Which operators carry a lower bound: 6 electrons in 5 orbitals of the molecule C₂H₈BN (SMILES CCBN) with its B–N bond stretched to 3.55 Å

The molecule C₂H₈BN (SMILES CCBN, with its heavy atoms numbered from the left), with its B–N bond stretched from 1.38 to 3.55 Å. Bond lengths in Å: N–H12 1.01. We keep 6 electrons in 5 delocalized RHF/6-31G orbitals, named by their main parts, and freeze the other 26. Filled in the mean field: 1 = σ(N–H12) + σ(B–N), 2 = σ(N–H12) − σ(B–N), 3 = p(N). Empty: 4 = σ*(B–N), 5 = σ*(N–H12).

Let a_p and b_p remove an up and a down electron from orbital p, and E_pq = a_p†a_q + b_p†b_q. Then H = Σ h_pq E_pq + ½ Σ (pq|rs) (E_pq E_rs − δ_qr E_ps) is defined by these rounded integrals, with h_pq = h_qp and (pq|rs) = (qp|rs) = (rs|pq). Any others are set to zero. That can drop small repulsion integrals, apart from their mean field, which we add to h. With that and the rounding, this H is only a model of the active space. Energies are in millihartree.
h11 = −3425, h22 = −2601, h33 = −2844, h44 = −1413, h55 = −2249, h12 = −18, h13 = 13, h14 = 206, h15 = −433, h23 = −51, h24 = −614, h25 = −220, h34 = 104, h35 = 14, h45 = −7
(11|11) = 704, (11|22) = 481, (11|33) = 566, (11|44) = 253, (11|55) = 641, (22|22) = 481, (22|33) = 478, (22|44) = 296, (22|55) = 454, (33|33) = 623, (33|44) = 255, (33|55) = 511, (44|44) = 419, (44|55) = 229, (55|55) = 662
(12|12) = 81, (13|13) = 82, (14|14) = 25, (15|15) = 127, (23|23) = 35, (24|24) = 93, (25|25) = 71, (34|34) = 12, (35|35) = 24, (45|45) = 12
(11|12) = 56, (11|13) = −5, (11|14) = −40, (11|15) = 94, (11|23) = 13, (11|24) = 139, (11|25) = 4, (11|34) = −24, (11|45) = −19, (22|12) = −32, (22|13) = −4, (22|14) = −44, (22|15) = 51, (22|23) = 11, (22|24) = 111, (22|25) = 57, (22|34) = −14, (22|35) = −3, (22|45) = 12, (33|12) = −17, (33|14) = −51, (33|15) = 114, (33|23) = 15, (33|24) = 136, (33|25) = 64, (33|34) = −28, (33|35) = −5, (33|45) = 8, (44|12) = −35, (44|13) = 4, (44|14) = −3, (44|15) = 30, (44|23) = −6, (44|24) = −48, (44|25) = 23, (44|34) = 9, (44|45) = 15, (55|12) = 83, (55|13) = −7, (55|14) = −17, (55|15) = 37, (55|23) = 11, (55|24) = 129, (55|25) = −16, (55|34) = −22, (55|45) = −20
(12|13) = 2, (12|14) = 32, (12|15) = −26, (12|24) = −7, (12|25) = −39, (12|34) = −2, (12|35) = 5, (12|45) = −12, (13|14) = −5, (13|23) = −27, (13|25) = 4, (13|34) = −16, (13|35) = 31, (14|15) = −25, (14|24) = −29, (14|25) = −16, (14|34) = 5, (15|23) = 6, (15|24) = 25, (15|25) = 63, (15|34) = −6, (15|35) = −4, (15|45) = 13, (23|24) = 6, (23|25) = 2, (23|34) = 15, (24|25) = 22, (24|34) = −15, (24|35) = −2, (25|34) = −4, (25|35) = −2, (25|45) = 24, (34|35) = −3, (35|45) = −2

E₀ is the lowest energy of this finite-basis H for 6 electrons with total spin 0. ⟨H⟩ is linear in the moments γ_pq = ⟨E_pq⟩ and Γ(pq|rs) = ⟨E_pq E_rs⟩ − δ_qr γ_ps, the spin-free one- and two-electron reduced density matrices (RDMs). As H is real, we can take the state to be real, with γ_pq = γ_qp and Γ(pq|rs) = Γ(rs|pq) = Γ(qp|sr). Minimizing ⟨H⟩ over all values of the moments that meet a chosen set of necessary conditions is a semidefinite program, and gives a lower bound (the variational 2-RDM method, or bootstrap).

Our operators are the excitations E_pq, the triplet excitations M_pq = √6 b_p†a_q, the singlet pairs S_pq = b_q a_p + b_p a_q, the triplet pairs T_pq = √6 a_q a_p, the hole pairs S† and T†, and c_p = √2 a_p and c†. The square roots only clear fractions. Averaging a state over all directions of its spin leaves γ and Γ unchanged, so we always do so, for trial states too. Then γ and Γ determine the averages of our operators' products. Normal ordering gives
⟨E_pq†E_rs⟩ = δ_pr γ_qs + Γ(qp|rs)
⟨M_pq†M_rs⟩ = 3δ_pr γ_qs − Γ(qp|rs) − 2Γ(qs|rp)
⟨S_pq†S_rs⟩ = Γ(pr|qs) + Γ(ps|qr)
⟨T_pq†T_rs⟩ = Γ(pr|qs) − Γ(ps|qr)
For holes, add 2δ_pq w_rs + 2δ_rs w_pq − δ_ps w_rq − δ_rq w_ps to each Γ(pq|rs), where w = δ − γ.

The N-representability conditions that we impose are:
- Sum rules, two for the number of electrons and one for the total spin: Σ γ_pp = 6, Σ_r Γ(pq|rr) = 5γ_pq and Σ_r Γ(pr|rq) = −γ_pq.
- Box bounds: 0 ≤ γ_pp ≤ 2, 0 ≤ Γ(pp|qq) ≤ 4, and any other γ is within ±1 and Γ within ±2.
- ⟨A†A⟩ ≥ 0 for each single operator A above.
- The square O†O has ⟨O†O⟩ ≥ 0 for every real combination O of the operators in a chosen basis, so that their moment matrix ⟨A†B⟩ is positive semidefinite. It has a block for each type of operator, and the constant 1 counts as type E. Complete blocks give the P (S, T), Q (S†, T†) and G (E, M) conditions.

This H is small enough to diagonalize, so we do that first. To make a trial state, we take the main kets of the exact lowest state, and optimize and round their amplitudes. This trial state, which we don't normalize, gives an upper bound. In its kets, pq creates the singlet pair a_p†b_q† + a_q†b_p†, and pp creates a_p†b_p†.
ψ = 200|11 22 33⟩ − 34|11 33 44⟩ + 23|11 22 34⟩ − 19|11 24 33⟩ − 12|11 23 44⟩ − 12|22 33 55⟩ − 9|11 33 55⟩ + 7|12 33 55⟩ − 6|12 33 44⟩ − 5|11 33 45⟩ − 4|11 22 44⟩ − 3|11 22 55⟩ + 3|14 22 33⟩ + 3|14 25 33⟩ − 3|22 33 44⟩ + 3|22 33 45⟩ + 3|33 44 55⟩ + 2|13 22 44⟩ + 2|15 22 34⟩ − 2|15 24 33⟩ − 2|15 33 44⟩ + |11 25 34⟩ − |11 34 55⟩ + |12 34 55⟩ − |22 34 55⟩ + |23 44 55⟩ + |24 33 55⟩ − |25 33 44⟩
Its energy is U ≈ −10268.926, and its correlation energy, counted from its first ket, is 41. The orbitals hold 1.98, 1.91, 1.97, 0.12 and 0.02 electrons. By the gap we mean U minus the lower bound, and by a gain or loss a rise or fall of the lower bound. We also use E₀ to judge our progress and decide when to stop.

We start with all 111 operators in the basis. The bound is then −10270.952, and the gap is 2.026. Adding the T1 and T2 conditions as well, ⟨O†O + OO†⟩ ≥ 0 for every cubic O, would leave 0.565. The question is which of our operators the bound needs, if we let the gap grow to a limit of about 9.9. Choices are made before rounding, and ties or very near ties are broken arbitrarily. Gains, losses and computed bounds follow from the rounded gaps, so a very small gain or loss shows as zero. Moments, matrix entries, weights and other diagnostics are each rounded from unrounded values, so they can disagree in the last digits, or show as zero when small. Numbers are computed in floating point unless they are called proved. Proved bounds are rounded outwards, and the windows between them come from the printed numbers, as do percentages. By the minimizer we mean the optimal moments, taken near their analytic centre if they aren't unique.

Leaving aside the smallest blocks:
block | operators | gap without it | gap with no other block
E | 26 | 45.3 | 80.1
M | 25 | 3.31 | 302
S | 15 | 3.71 | 1870
S† | 15 | 11.35 | 1444
T | 10 | 2.026 | 8334
T† | 10 | 2.349 | 8308

The dual solution is a certificate: it writes ⟨H⟩ as the bound plus nonnegative terms, such as weighted squares. A term's slack is its value in ψ, so the slacks add up to the gap and show where the bound, or ψ, falls short. In a tight certificate, an operator's square can therefore have a large weight only if the operator nearly annihilates ψ. A certificate's split into squares isn't unique, so squares that we quote in different places can come from different splits.

These are some of the certificate's main squares:
weight | operator | slack
426 | E15 + 0.37 E25 − 0.12 E14 − 0.08 E44 + … | 0.29
110 | S55 − 0.26 S45 − 0.11 S25 + 0.1 S24 + … | 0.17
107 | E44 − 0.87 E12 + 0.77 E22 − 2.96 + … | 0.36
82 | S44 − 0.66 S24 + 0.13 S34 + 0.11 S22 + … | 0.11
75 | M33 + 0.96 M44 + 0.93 M22 + 0.42 M11 + … | 0.16
Since E15 puts an electron into the nearly full σ(N–H12) + σ(B–N), it nearly annihilates ψ, and its square averages to only 0.013 there.
Since S55 takes an electron from the nearly empty σ*(N–H12), it nearly annihilates ψ, and its square averages to only 0.032 there.
To see why S44 and S22 go together, note that S44|11 33 44⟩ = S22|11 22 33⟩. These kets have amplitudes −34 and 200 in ψ, so they cancel in S44 + 0.17 S22. Its square averages to 0.040 in ψ, against 0.14 for S44 alone.

We first remove the whole of blocks T, c and c†, which leaves a gap of 2.026. We then try removing each operator in turn, and drop E11, M13, M31, M35, M55, S13, S15, S35 and T12†, which add little. That leaves a gap of 2.074. From here we remove one operator at a time. Removing an operator is like adding an infinite ε to its diagonal entry in the moment matrix. As ε grows, the bound falls at the rate Z, the operator's diagonal entry in the certificate's Gram matrix. But Z shrinks as other operators take over, at first over the range r = −Z/(dZ/dε). So Zr is a rough guide to the loss. It is usually too low, and far too low if the others can't take over fully. One extra solve gives Z and r for every operator, from the interior-point solver's Hessian on the central path at a barrier weight of gap/200. The first time, we try every removal by solving again. After that we try the four with the least Zr, five at random, and those that lost least when last tried. We take the one that loses least, and the tables show it with a random sample of the others that we tried.

Next we remove these, with the gap after each: T23† → 2.076; T45† → 2.085; M32 → 2.100; M23 → 2.114.

With 78 operators left, the gap is 2.114. We try 9 removals, and show 8.
operator | Z | r | Zr | loss
E31 | 2.5 | 0.011 | 0.028 | 0.031
E32 | 2.0 | 0.014 | 0.028 | 0.046
M11 | 13 | 0.0064 | 0.083 | 0.128
M14 | 3.7 | 0.0094 | 0.035 | 0.030
M43 | 0.042 | 1.0 | 0.042 | 0.062
M54 | 0.46 | 0.25 | 0.12 | 0.211
S14 | 0.83 | 0.13 | 0.11 | 0.168
T35† | 0.20 | 0.11 | 0.022 | 0.028
We remove T35†, which puts a triplet pair into p(N) and σ*(N–H12).
The new minimizer has γ44 = 0.151 (0.117 in ψ). For A = T24†, B = T15†, C = T14† and D = T35†,
⟨A†A⟩ = 6 − 3γ22 − 3γ44 + Γ(22|44) − Γ(24|42) = 0.01766
⟨A†B⟩ = Γ(12|54) − Γ(14|52) = 0.01151, ⟨B†B⟩ = 6 − 3γ11 − 3γ55 + Γ(11|55) − Γ(15|51) = 0.0110
⟨A†C⟩ = −3γ12 + Γ(12|44) − Γ(14|42) = 0.01985, ⟨B†C⟩ = −3γ45 + Γ(11|45) − Γ(14|51) = 0.01030, ⟨C†C⟩ = 6 − 3γ11 − 3γ44 + Γ(11|44) − Γ(14|41) = 0.0245
⟨A†D⟩ = Γ(23|45) − Γ(25|43) = 0.0144, ⟨B†D⟩ = −3γ13 + Γ(13|55) − Γ(15|53) = 0.0334, ⟨C†D⟩ = Γ(13|45) − Γ(15|43) = 0.0122, ⟨D†D⟩ = 6 − 3γ33 − 3γ55 + Γ(33|55) − Γ(35|53) = 0.180
So O = A − 0.9B − 0.5C + 0.1D has ⟨O†O⟩ = −0.0012, against 0.0020 in ψ.

Next we remove these, with the gap after each: M14 → 2.173; M41 → 2.204.

With 75 operators left, the gap is 2.204. We try 11 removals, and show 8.
operator | Z | r | Zr | loss
1 | 1029 | 0.00060 | 0.62 | 1.41
E13 | 4.0 | 0.0079 | 0.032 | 0.053
E23 | 1.2 | 0.036 | 0.043 | 0.093
E31 | 2.8 | 0.012 | 0.034 | 0.047
E32 | 2.1 | 0.016 | 0.034 | 0.056
M34 | 2.7 | 0.011 | 0.030 | 0.074
S45 | 8.5 | 0.015 | 0.13 | 0.320
T15† | 64 | 0.0065 | 0.42 | 0.178
We remove E31, which moves an electron from σ(N–H12) + σ(B–N) to p(N).

Next we remove S25, which leaves a gap of 2.286.

With 73 operators left, the gap is 2.286. We try 10 removals, and show 7.
operator | Z | r | Zr | loss
E25 | 158 | 0.034 | 5.4 | 8.15
E32 | 1.7 | 0.015 | 0.026 | 0.344
E54 | 0.64 | 0.060 | 0.038 | 0.057
M24 | 2.0 | 0.017 | 0.034 | 0.114
M34 | 2.6 | 0.010 | 0.026 | 0.039
M43 | 0.041 | 1.2 | 0.049 | 0.087
T14† | 17 | 0.019 | 0.32 | 0.257
We remove M34, which moves an electron from σ*(B–N) to p(N) and flips its spin.
The new minimizer has Γ(33|44) = 0.224 (0.193 in ψ) and Γ(34|43) = −0.034 (−0.059 in ψ; coefficient 12 in ⟨H⟩, counting every term with this moment). For A = M15, B = M34, C = M44 and D = M51,
⟨A†A⟩ = 3γ55 − 2Γ(11|55) − Γ(15|51) = 0.036
⟨A†B⟩ = −2Γ(13|45) − Γ(15|43) = 0.0140, ⟨B†B⟩ = 3γ44 − 2Γ(33|44) − Γ(34|43) = 0.043
⟨A†C⟩ = −2Γ(14|45) − Γ(15|44) = −0.011, ⟨B†C⟩ = −3Γ(34|44) = 0.075, ⟨C†C⟩ = 3γ44 − 3Γ(44|44) = 0.22
⟨A†D⟩ = −3Γ(15|15) = 0.373, ⟨B†D⟩ = −2Γ(14|35) − Γ(15|34) = −0.100, ⟨C†D⟩ = −2Γ(14|45) − Γ(15|44) = −0.01, ⟨D†D⟩ = 3γ11 − 2Γ(11|55) − Γ(15|51) = 5.92
So O = A − 0.9B + 0.3C − 0.08D has ⟨O†O⟩ = −0.017, against 0.015 in ψ.

With 72 operators left, the gap is 2.325. We try 10 removals, and show 7.
operator | Z | r | Zr | loss
E32 | 1.3 | 0.016 | 0.021 | 0.478
E54 | 0.48 | 0.068 | 0.033 | 0.039
E55 | 4.6 | 0.016 | 0.074 | 0.127
M25 | 12 | 0.017 | 0.20 | 0.218
M52 | 0.16 | 1.4 | 0.22 | 0.273
S55† | 0.73 | 0.89 | 0.65 | 1.46
T13† | 3.2 | 0.020 | 0.064 | 0.126
We remove E54, which moves an electron from σ*(B–N) to σ*(N–H12).

Next we remove E53, which leaves a gap of 2.398.

With 70 operators left, the gap is 2.398. We try 13 removals, and show 6.
operator | Z | r | Zr | loss
E13 | 1.6 | 0.014 | 0.022 | 0.101
E43 | 0.24 | 0.76 | 0.18 | 2.04
M42 | 0.086 | 0.87 | 0.075 | 0.178
M43 | 0.048 | 1.2 | 0.058 | 0.114
M45 | 4.4 | 0.027 | 0.12 | 0.276
S14† | 13 | 0.018 | 0.23 | 0.94
We remove E13, which moves an electron from p(N) to σ(N–H12) + σ(B–N).
The new minimizer has γ33 = 1.93 (1.97 in ψ) and Γ(13|52) = −0.009 (0.000 in ψ; coefficient 8 in ⟨H⟩). For A = E25, B = E15, C = E13 and D = E52,
⟨A†A⟩ = γ55 + Γ(25|52) = 0.0135
⟨A†B⟩ = Γ(15|52) = 0.0111, ⟨B†B⟩ = γ55 + Γ(15|51) = 0.0139
⟨A†C⟩ = Γ(13|52) = −0.0087, ⟨B†C⟩ = γ35 + Γ(13|51) = −0.0007, ⟨C†C⟩ = γ33 + Γ(13|31) = 0.0149
⟨A†D⟩ = Γ(25|25) = −0.099, ⟨B†D⟩ = Γ(15|25) = −0.063, ⟨C†D⟩ = Γ(13|25) = −0.012, ⟨D†D⟩ = γ22 + Γ(25|52) = 1.90
So O = A − 0.6B + 0.5C + 0.04D has ⟨O†O⟩ = −0.0017, against 0.0071 in ψ.

Next we remove M43, which leaves a gap of 2.582.

With 68 operators left, the gap is 2.582. We try 11 removals, and show 9.
operator | Z | r | Zr | loss
E23 | 1.0 | 0.040 | 0.040 | 0.069
E32 | 1.4 | 0.017 | 0.024 | 0.94
E55 | 4.6 | 0.016 | 0.074 | 0.125
M24 | 2.0 | 0.022 | 0.044 | 0.142
M42 | 0.055 | 1.1 | 0.061 | 0.096
S23 | 0.24 | 0.53 | 0.13 | 0.287
S44 | 89 | 0.093 | 8.3 | 5.21
S35† | 8.1 | 0.046 | 0.37 | 16.71
S45† | 0.16 | 0.58 | 0.093 | 0.161
We remove E23, which moves an electron from p(N) to σ(N–H12) − σ(B–N).

Next we remove these, with the gap after each: M42 → 2.746; M24 → 2.815; E55 → 2.929; M11 → 3.08.

With 63 operators left, the gap is 3.08. We try 12 removals, and show 7.
operator | Z | r | Zr | loss
E32 | 2.1 | 0.026 | 0.055 | 8.17
E35 | 17 | 0.017 | 0.29 | 9.91
M25 | 11 | 0.020 | 0.22 | 0.26
M53 | 0.031 | 3.8 | 0.12 | 0.26
S55† | 1.0 | 1.5 | 1.5 | 2.39
T15† | 23 | 0.0044 | 0.10 | 0.05
T34† | 33 | 0.0076 | 0.25 | 0.80
We remove T15†, which puts a triplet pair into σ(N–H12) + σ(B–N) and σ*(N–H12).
The new minimizer has γ34 = 0.28 (0.20 in ψ; coefficient 208 in ⟨H⟩). For A = T13†, B = T15† and C = T14†,
⟨A†A⟩ = 6 − 3γ11 − 3γ33 + Γ(11|33) − Γ(13|31) = 0.010
⟨A†B⟩ = −3γ35 + Γ(11|35) − Γ(13|51) = 0.014, ⟨B†B⟩ = 6 − 3γ11 − 3γ55 + Γ(11|55) − Γ(15|51) = 0.010
⟨A†C⟩ = −3γ34 + Γ(11|34) − Γ(13|41) = −0.015, ⟨B†C⟩ = −3γ45 + Γ(11|45) − Γ(14|51) = 0.010, ⟨C†C⟩ = 6 − 3γ11 − 3γ44 + Γ(11|44) − Γ(14|41) = 0.021
So O = A − 0.9B + 0.7C has ⟨O†O⟩ = −0.030, against 0.0066 in ψ.

Next we remove these, with the gap after each: T25† → 3.21; M51 → 3.40.

With 60 operators left, the gap is 3.40. We try 10 removals, and show 5.
operator | Z | r | Zr | loss
E12 | 84 | 0.038 | 3.2 | 6.02
E51 | 2.9 | 1.6 | 4.6 | 7.27
M15 | 2.7 | 0.020 | 0.054 | 0.07
M22 | 44 | 0.057 | 2.5 | 2.63
M25 | 4.9 | 0.015 | 0.074 | 0.09
We remove M15, which moves an electron from σ*(N–H12) to σ(N–H12) + σ(B–N) and flips its spin. That makes the constant matter more: its loss rises from 6.13 to 12.57.

With 59 operators left, the gap is 3.47. We try 9 removals, and show 8.
operator | Z | r | Zr | loss
E22 | 98 | 0.033 | 3.2 | 10.36
E32 | 2.1 | 0.030 | 0.063 | 8.16
M25 | 3.8 | 0.014 | 0.053 | 0.07
M52 | 0.030 | 2.2 | 0.066 | 0.13
M53 | 0.019 | 3.1 | 0.059 | 0.13
S14 | 1.6 | 0.27 | 0.43 | 2.65
S11† | 109 | 0.11 | 12 | 188.4
S12† | 109 | 0.024 | 2.6 | 89.5
We remove M25, which moves an electron from σ*(N–H12) to σ(N–H12) − σ(B–N) and flips its spin. That makes E22 matter more: its loss rises from 10.36 to 21.10.
The new minimizer has γ25 = 0.025 (0.008 in ψ; coefficient −440 in ⟨H⟩) and Γ(44|55) = 0.027 (0.006 in ψ). For A = M25, B = M45, C = M22 and D = M52,
⟨A†A⟩ = 3γ55 − 2Γ(22|55) − Γ(25|52) = 0.0269
⟨A†B⟩ = −2Γ(24|55) − Γ(25|54) = 0.0095, ⟨B†B⟩ = 3γ55 − 2Γ(44|55) − Γ(45|54) = 0.024
⟨A†C⟩ = 3γ25 − 3Γ(22|25) = 0.0157, ⟨B†C⟩ = −Γ(22|45) − 2Γ(24|52) = −0.020, ⟨C†C⟩ = 3γ22 − 3Γ(22|22) = 0.090
⟨A†D⟩ = −3Γ(25|25) = 0.331, ⟨B†D⟩ = −3Γ(25|45) = −0.013, ⟨C†D⟩ = −3Γ(22|25) = −0.06, ⟨D†D⟩ = 3γ22 − 2Γ(22|55) − Γ(25|52) = 5.69
So O = A − 0.6B − 0.3C − 0.06D has ⟨O†O⟩ = −0.0067, against 0.027 in ψ.

Next we remove M52, which leaves a gap of 3.60.

With 57 operators left, the gap is 3.60. We try 10 removals, and show 7.
operator | Z | r | Zr | loss
E32 | 2.5 | 0.031 | 0.078 | 8.21
E43 | 0.23 | 0.88 | 0.20 | 2.40
M33 | 56 | 0.10 | 5.6 | 2.69
M53 | 0.016 | 3.3 | 0.053 | 0.10
S45 | 11 | 0.015 | 0.17 | 0.27
S23† | 48 | 0.028 | 1.3 | 11.01
T13† | 3.1 | 0.035 | 0.11 | 0.30
We remove M53, which moves an electron from p(N) to σ*(N–H12) and flips its spin.

Next we remove M54, which leaves a gap of 3.79.

With 55 operators left, the gap is 3.79. We try 9 removals, and show 5.
operator | Z | r | Zr | loss
M45 | 4.4 | 0.021 | 0.092 | 0.17
S45 | 5.8 | 0.014 | 0.081 | 0.16
S55 | 83 | 0.060 | 5.0 | 14.88
S14† | 28 | 0.013 | 0.36 | 22.50
T24† | 27 | 0.023 | 0.62 | 1.41
We remove S45, which takes a singlet pair from σ*(B–N) and σ*(N–H12).
The new minimizer has Γ(24|44) = 0.058 (0.044 in ψ; coefficient −96 in ⟨H⟩) and Γ(24|42) = −0.06 (−0.02 in ψ; coefficient 93 in ⟨H⟩). For A = S45, B = S24, C = S44 and D = S22,
⟨A†A⟩ = Γ(44|55) + Γ(45|54) = 0.021
⟨A†B⟩ = Γ(24|45) + Γ(25|44) = 0.037, ⟨B†B⟩ = Γ(22|44) + Γ(24|42) = 0.110
⟨A†C⟩ = 2Γ(44|45) = 0.015, ⟨B†C⟩ = 2Γ(24|44) = 0.115, ⟨C†C⟩ = 2Γ(44|44) = 0.167
⟨A†D⟩ = 2Γ(24|25) = −0.14, ⟨B†D⟩ = 2Γ(22|24) = −0.26, ⟨C†D⟩ = 2Γ(24|24) = −0.58, ⟨D†D⟩ = 2Γ(22|22) = 3.75
So O = A − 0.8B + 0.8C + 0.1D has ⟨O†O⟩ = −0.026, against 0.0088 in ψ.

Next we remove these, with the gap after each: M45 → 4.01; T13† → 4.39; S23 → 4.79.

With 51 operators left, the gap is 4.79. We try 17 removals, and show 7.
operator | Z | r | Zr | loss
1 | 1384 | 0.0031 | 4.3 | 51.5
E32 | 1.8 | 0.062 | 0.11 | 8.36
E34 | 2.7 | 0.24 | 0.65 | 17.68
M12 | 21 | 0.047 | 1.0 | 1.61
M21 | 2.1 | 0.22 | 0.46 | 0.95
S24 | 57 | 0.23 | 13 | 14.63
T34† | 23 | 0.0024 | 0.055 | 0.93
We remove T34†, which puts a triplet pair into p(N) and σ*(B–N).
The new minimizer has γ44 = 0.20 (0.12 in ψ). For A = T24† and B = T34†,
⟨A†A⟩ = 6 − 3γ22 − 3γ44 + Γ(22|44) − Γ(24|42) = 0.01
⟨A†B⟩ = −3γ23 + Γ(23|44) − Γ(24|43) = 0.07, ⟨B†B⟩ = 6 − 3γ33 − 3γ44 + Γ(33|44) − Γ(34|43) = 0
So O = A − B has ⟨O†O⟩ = −0.13, against 0.024 in ψ.

With 50 operators left, the gap is 5.72. We try 11 removals, and show 8.
operator | Z | r | Zr | loss
E34 | 2.4 | 0.17 | 0.41 | 16.93
M21 | 1.8 | 0.23 | 0.41 | 0.88
S11 | 0.46 | 2.3 | 1.1 | 1.83
S22 | 1.4 | 3.3 | 4.6 | 5.81
S24 | 53 | 0.19 | 10 | 13.92
S33 | 0.15 | 5.6 | 0.84 | 1.37
S24† | 30 | 0.011 | 0.33 | 13.45
T14† | 25 | 0.039 | 1.0 | 0.87
We remove T14†, which puts a triplet pair into σ(N–H12) + σ(B–N) and σ*(B–N).
The new minimizer has γ44 = 0.20 (0.12 in ψ). For A = T14† and B = T24†,
⟨A†A⟩ = 6 − 3γ11 − 3γ44 + Γ(11|44) − Γ(14|41) = 0.003
⟨A†B⟩ = −3γ12 + Γ(12|44) − Γ(14|42) = 0.034, ⟨B†B⟩ = 6 − 3γ22 − 3γ44 + Γ(22|44) − Γ(24|42) = 0.004
So O = A − B has ⟨O†O⟩ = −0.061, against 0.0055 in ψ.

Next we remove these, with the gap after each: T24† → 6.59; M21 → 7.54; S45† → 8.75.

Every removal that we try now would take the gap past our limit, so we stop. A check of all the removals shows that the cheapest, of M12, would raise it to 10.00. We end with these 46 operators, for which the bound is −10277.68 and the gap is 8.75:
Block E: all but E11, E13, E23, E31, E53, E54 and E55
Block M: M12, M22, M33, M44
Block S: all but S13, S15, S23, S25, S35 and S45
Block S†: all but S45†

Losses don't add. Two operators that can stand in for each other lose more together than the sum, and two that need each other lose less. We try a random 40 of the 649 pairs that share an orbital or a block. These are the three that lose most relative to the sum, the two that lose least, and three more at random:
A | B | without A | without B | without both
E24 | S44† | 15.41 | 4.56 | 69.8
E25 | S22† | 76.5 | 61.3 | 172.5
E32 | S23† | 9.06 | 33.6 | 93.8
E33 | E52 | 94.8 | 7.12 | 104.4
E42 | E52 | 33.7 | 7.12 | 119.6
E44 | S14† | 187.4 | 38.1 | 246.6
S11 | S33 | 1.90 | 1.54 | 2.89
S22† | S33† | 61.3 | 305 | 309

The sum-of-squares certificate for the conditions that we chose, rounded to rational numbers and verified in exact arithmetic, proves E₀ ≥ −10277.68. These are some of its main squares:
weight | operator | slack
352 | E15 + 0.34 E25 + 0.15 E33 − 0.46 + … | 0.9
158 | E25 + 0.34 E33 + 0.23 E44 − 1.13 + … | 0.6
118 | E44 − 0.83 E12 + 0.8 E22 − 3.1 + … | 0.6
93 | S44 − 0.74 S24 + 0.16 S34 + 0.16 S14 + … | 0.3
87 | S55 + 0.14 S24 + 0.08 S14 + 0.08 S12 + … | 0.5
40 | M44 + 0.99 M33 + 0.91 M22 − 0.83 M12 | 0.7
The sum M22 + M33 + M44 is √6 times the spin-lowering operator of σ(N–H12) − σ(B–N), p(N) and σ*(B–N) together, whose spins largely cancel: its square averages to 0.024 in ψ, against 0.13 for M44 alone.

With the trial state, we have proved −10277.68 ≤ E₀ ≤ −10268.92, a window of 8.76, or 21% of ψ's correlation energy. Our earlier diagonalization gave E₀ ≈ −10269.48, so the lower bound is off by 8.20 and the upper by 0.56.